Moment hierarchy for a compass-type model on the J₁–J₂ body-centred cubic lattice, K = (1, 0.6)

Spins 1/2 with Pauli matrices σ = (X, Y, Z) sit on the infinite J₁–J₂ body-centred cubic lattice. Its 3D cell has two sites (A1, A2), and A2(−1,0,0) is A2 shifted by (−1,0,0) cells. Each cell's 14 bonds form two symmetry classes:
class 1, K₁ = 1: x-bonds A1–A2(−1,0,0), A1–A2(0,−1,0), A1–A2(0,0,1), A1–A2(−1,−1,1); y-bonds A1–A2, A1–A2(−1,−1,0), A1–A2(−1,0,1), A1–A2(0,−1,1) (first neighbours, making a connected net)
class 2, K₂ = 0.6: z-bonds A1–A1(1,0,0), A1–A1(0,1,0), A1–A1(0,0,1), A2–A2(1,0,0), A2–A2(0,1,0), A2–A2(0,0,1) (second neighbours, making separate nets)
H = Σ K σᵞᵢσᵞⱼ counts each bond once. Here γ is the bond's own axis. Bound the ground-state energy per site, e.

Bounds and proved ranges are rounded outwards (lower ends down, upper ends up). Gaps and percentages come from the printed numbers.

Let k₁, k₂ be the means of ⟨σᵞσᵞ⟩ over each class. Then e = 4k₁ + 1.8 k₂. A symmetry that permutes the bonds' axes permutes X, Y and Z with them, by a rotation that includes time reversal if the permutation is odd. Squares give a first bound. Products are symmetrized, so that anticommuting strings cancel, and a string outside H is bounded by ±1.
Call A1 site 0 and A2(−1,0,0), A2(0,−1,0), A2(0,0,1), A2(−1,−1,1), A2, A2(−1,−1,0), A2(−1,0,1), A2(0,−1,1), A1(1,0,0), A1(−1,0,0), A1(0,1,0), A1(0,−1,0), A1(0,0,1), A1(0,0,−1) sites 1 to 14, with T₁ = X₀X₁+X₀X₂+X₀X₃+X₀X₄+Y₀Y₅+Y₀Y₆+Y₀Y₇+Y₀Y₈ and T₂ = Z₀Z₉+Z₀Z₁₀+Z₀Z₁₁+Z₀Z₁₂+Z₀Z₁₃+Z₀Z₁₄. For V = 6.7 + T₁ + 0.6 T₂,
  0 ≤ V² = 44.89 + 13.4 T₁ + 8.04 T₂ + T₁² + 1.2 T₁T₂ + 0.36 T₂².
On average T₁ = 8k₁, T₂ = 6k₂, T₁² ≤ 32, T₁T₂ = 0 and T₂² ≤ 36, so 107.2 k₁ + 48.24 k₂ ≥ −89.85.
Multiplying by 0.03731 gives e ≥ −3.35231 + R, with the remainder R = 0.00037 k₁ + 0.00017 k₂ (rounded away from zero). Since k₁ ≥ −1 and k₂ ≥ −1, R ≥ −0.00054. So e ≥ −3.3529.

Any state bounds e from above. These repeat a unit along the given cell vectors, perhaps with commuting or disjoint gates on top, so that interval arithmetic can evaluate them on the infinite lattice.
optimized unit | repeated by | e ≤
two unentangled spins | (1,0,0) (0,1,0) (0,0,1) | −2 + 10⁻⁶
two spins with 14 commuting gates exp(−iθSᶻSᶻ), one a bond, in local axes | (1,0,0) (0,1,0) (0,0,1) | −2.1869
one 16-site cluster | (2,0,0) (1,0,−2) (0,2,0) | −2.0908
one 14-site cluster joined by three 4-site and one 2-site gate | (2,1,0) (1,0,2) (1,−1,−1) | −2.1345

The matrix ⟨P†Q⟩ over any list of operators is positive semidefinite in every state. A ground state averaged over symmetries keeps its energy, so entries can be equated under translations and 96 point operations, and many vanish or coincide by spin symmetries and time reversal. Optimizing over the remaining entries, or moments, is a semidefinite program, whose dual certificate is verified in interval arithmetic. The list is centred on A1, with 1 included, and reach is the sum of an operator's sites' distances from the centre, in bonds. For example, with A1, A2(−1,0,0), A2, A1(1,0,0) as sites 0 to 3, the matrix's real part includes
P \ Q | X₀ | X₁ | iY₀Z₃ | iZ₀Y₂
X₀ | 1 | k₁ | −k₂ | k₁
X₁ | k₁ | 1 | 0 | 0
iY₀Z₃ | −k₂ | 0 | 1 | 0
iZ₀Y₂ | k₁ | 0 | 0 | 1

rung | operators added (how many) | moments | e ≥ | relative gap to −2.1869 | uncertified k₁, k₂ | seconds
1 | X, Y, Z to reach 1 (45); H's own bond strings to reach 1 (14) | 8 | −3.3527 | 53% | −0.60, −0.54 | <0.1
2 | X, Y, Z to reach 3 (525); H's own bond strings to reach 2 (50) | 88 | −3.3527 | 53% | −0.60, −0.54 | 0.2
3 | other Pauli strings on bonds to reach 2 (400) | 252 | −2.3861 | 9.1% | −0.47, −0.27 | 0.8
4 | products of spins two steps apart to reach 2 (945) | 1203 | −2.2554 | 3.1% | −0.51, −0.12 | 6
5 | H's own bond strings to reach 4 (304); other Pauli strings on bonds to reach 3 (1280) | 3065 | −2.2483 | 2.8% | −0.51, −0.12 | 40

Starting from rung 4's −2.2554, each group of operators is either dropped or extended by one shell, and the extensions' gains were used to choose rung 5:
operators | e ≥ if dropped | next reach (how many) | moments | e ≥ if extended
X, Y, Z | −2.2834 | not run | – | –
H's own bond strings | −2.2554 | 3 (160) | 1446 | −2.2554
other Pauli strings on bonds | −2.2761 | 3 (1280) | 2483 | −2.2483
products of spins two steps apart | −2.3861 | not run | – | –
Dropping products of spins two steps apart costs most, 0.1307 or 191% of that rung's gap. Of the extensions that were run, that of other Pauli strings on bonds gains most, 0.0071 or 10% of that rung's gap. Adding other Pauli strings on bonds gained 0.9666 at first, but only 0.0207 of that is lost by dropping them now.

Rung 5 raises the −3.3529 worked out above to −2.2483, with a separate certificate that isn't printed. So −2.2483 ≤ e ≤ −2.1869, which is 0.1869 to 0.2483 below the unentangled state's −2. Minimizing and maximizing a mean under rung 4 and e ≤ −2.1869 bounds it too.
symmetry-averaged mean | rung 5, uncertified | best trial state | proved range
k₁ | −0.508 | −0.515 | −0.544 to −0.268
k₂ | −0.121 | −0.071 | −0.619 to −0.008

At other values of K₂, rung 4 and a state with commuting gates, its repeating unit and angles chosen afresh for each row, give these bounds, beside the rung's uncertified means:
K₂ | e ≥ | e ≤ | relative gap | k₁ | k₂
0 | −2.1730 | −2.1221 | 2.4% | −0.54 | 0.00
0.2 | −2.1813 | −2.1294 | 2.4% | −0.54 | −0.03
0.4 | −2.2067 | −2.1511 | 2.6% | −0.53 | −0.06
0.8 | −2.6392 | −2.6021 | 1.4% | −0.13 | −0.88
1 | −3.1859 | −3.1634 | 0.71% | −0.10 | −0.93
1.4 | −4.3303 | −4.3178 | 0.29% | −0.07 | −0.97